Critical couplings of the tail 1/r⁴ + 4/r¹² outside a hard core, from Birman–Schwinger traces

In the continuum in three dimensions, H = −∇² − g v(r) (ħ = 1, mass ½), with v(r) = 1/r⁴ + 4/r¹² outside a hard core at r = 1, where the wavefunction vanishes. Bound states with ℓ = 3 appear at couplings g₁ < g₂ < …. Bound the first two from the sums Tₙ = Σⱼ gⱼ⁻ⁿ, then repeat for ℓ = 4 and for ℓ = 5.

Bounds are rounded outwards (lower ones down, upper ones up). Percentages come from the printed numbers.

At zero energy the decaying radial function is f/r⁴, with f″ − 6f′/r = −g v f and f(∞) = 1. It fits the core when the Jost function D(g) = f(1) vanishes. In f = Σ(−g)ⁿfₙ, with f₀ = 1, the step from v fₙ to fₙ₊₁ turns r^(−p) into r^(2−p)/((p − 2)(p + 5)). With D = Σ(−g)ⁿdₙ:

v f₀ = 1/r⁴ + 4/r¹²
f₁ = 1/(18r²) + 2/(85r¹⁰)
d₁ = 1/18 + 2/85 = 121/1530 ≈ 0.07908497
v f₁ = 1/(18r⁶) + 188/(765r¹⁴) + 8/(85r²²)
f₂ = 1/(792r⁴) + 47/(43605r¹²) + 2/(11475r²⁰)
d₂ = 1/792 + 47/43605 + 2/11475 = 1787/710600 ≈ 0.002514776
d₃ ≈ 0.00004469128, d₄ ≈ 5.133841×10⁻⁷, d₅ ≈ 4.147966×10⁻⁹, d₆ ≈ 2.492751×10⁻¹¹

Decimals are shown rounded, and later steps use unrounded values. D is the determinant Π(1 − g/gⱼ) of a positive kernel, so T₁ = d₁, T₂ = d₁T₁ − 2d₂, and so on by Newton's identities:

T₂ = 14641/2340900 − 1787/355300 = 59927/48924810 ≈ 0.001224880
T₃ = 659197/6804996300 − 19657/98838000 + 1598378083/11921624442000 ≈ 0.00003206241
T₄ ≈ 2.53565487×10⁻⁶ − 3.08029803×10⁻⁶ + 3.53440867×10⁻⁶ − 2.05353621×10⁻⁶ ≈ 9.362293×10⁻⁷
T₅ ≈ 2.829218×10⁻⁸, T₆ ≈ 8.656324×10⁻¹⁰

Positivity means Tₙ^(−1/n) < g₁ < Tₙ₋₁/Tₙ. By Bonferroni's inequalities, the first zero of D cut off at order n is a lower bound for odd n and an upper one for even n. A validated node count gives 32.4223 < g₁ < 32.4224, and brackets give each printed bound's relative error, from the middle of that interval.

n | Tₙ^(−1/n) | Tₙ₋₁/Tₙ | zero at order n
1 | 12.6 (61%) | none | 12.6 (61%)
2 | 28.5 (12%) | 64.6 (99%) | none
3 | 31.47 (2.9%) | 38.3 (18%) | 22.0 (32%)
4 | 32.14 (0.87%) | 34.3 (5.8%) | none
5 | 32.334 (0.27%) | 33.10 (2.1%) | 29.9 (7.8%)
6 | 32.392 (0.094%) | 32.69 (0.83%) | 33.36 (2.9%)

Four traces also define a 2×2 Ritz problem, (T₁ − gT₂)(T₃ − gT₄) = (T₂ − gT₃)², or g² − 292.7433g + 8717.070 = 0. Its roots G₁ ≈ 33.6437 and G₂ ≈ 259.10 give g₁ ≤ 33.7, 1.5 times closer than T₃/T₄, and g₂ ≤ 260. Taking G₂⁻⁴ ≈ 2.22×10⁻¹⁰ out of T₄ raises that trace's bound from 32.1480 to g₁ ≥ 32.1499, which removes 0.69% of its error. Taking G₁⁻³ ≈ 0.000026260 out of T₃ gives g₂ ≥ 55.6, which is 28% below the node count's g₂ ≈ 77.563.

For ℓ = 4, the divisor is (p − 2)(p + 7):
v f₀ = 1/r⁴ + 4/r¹²
f₁ = 1/(22r²) + 2/(95r¹⁰)
d₁ = 1/22 + 2/95 = 139/2090 ≈ 0.06650718
v f₁ = 1/(22r⁶) + 212/(1045r¹⁴) + 8/(95r²²)
f₂ = 1/(1144r⁴) + 53/(65835r¹²) + 2/(13775r²⁰)
d₂ = 1/1144 + 53/65835 + 2/13775 = 1811209/992791800 ≈ 0.001824359
d₃ ≈ 0.00002850228, d₄ ≈ 2.920728×10⁻⁷
T₂ = 19321/4368100 − 1811209/496395900 ≈ 0.0007744859
T₃ ≈ 0.00005150887 − 0.00012133299 + 0.00008550683 ≈ 0.00001568271
T₄ ≈ 1.04301274×10⁻⁶ − 1.41294060×10⁻⁶ + 1.89560593×10⁻⁶ − 1.16829119×10⁻⁶ ≈ 3.573869×10⁻⁷
Then g² − 376.8272g + 14368.70 = 0, so 40.90 ≤ g₁ ≤ 43.1 and, from T₃, 68.2 ≤ g₂ ≤ 334.

For ℓ = 5, the divisor is (p − 2)(p + 9):
v f₀ = 1/r⁴ + 4/r¹²
f₁ = 1/(26r²) + 2/(105r¹⁰)
d₁ = 1/26 + 2/105 = 157/2730 ≈ 0.05750916
v f₁ = 1/(26r⁶) + 236/(1365r¹⁴) + 8/(105r²²)
f₂ = 1/(1560r⁴) + 59/(94185r¹²) + 2/(16275r²⁰)
d₂ = 1/1560 + 59/94185 + 2/16275 = 162377/116789400 ≈ 0.001390340
d₃ ≈ 0.00001942065, d₄ ≈ 1.799557×10⁻⁷
T₂ = 24649/7452900 − 162377/58394700 = 93281/177130590 ≈ 0.0005266228
T₃ ≈ 0.000030285631 − 0.000079957295 + 0.000058261957 ≈ 8.590293×10⁻⁶
T₄ ≈ 4.9402053×10⁻⁷ − 7.3218480×10⁻⁷ + 1.11686535×10⁻⁶ − 7.1982271×10⁻⁷ ≈ 1.588784×10⁻⁷
Then g² − 467.1120g + 21941.35 = 0, so 50.09 ≤ g₁ ≤ 53.0 and, from T₃, 81 ≤ g₂ ≤ 415.

In these two cases node counts give g₁ ≈ 41.299 and 50.632, and g₂ ≈ 95.978 and 115.11, so g₂/g₁ goes from 2.39 to 2.32 and 2.27. Bargmann's 1/T₁ now falls short of g₁ by 64% and 66%, and T₂^(−1/2) by 13% and 14%. Since 53.0 < 55.6, the first ℓ = 5 level binds before the second ℓ = 3 level.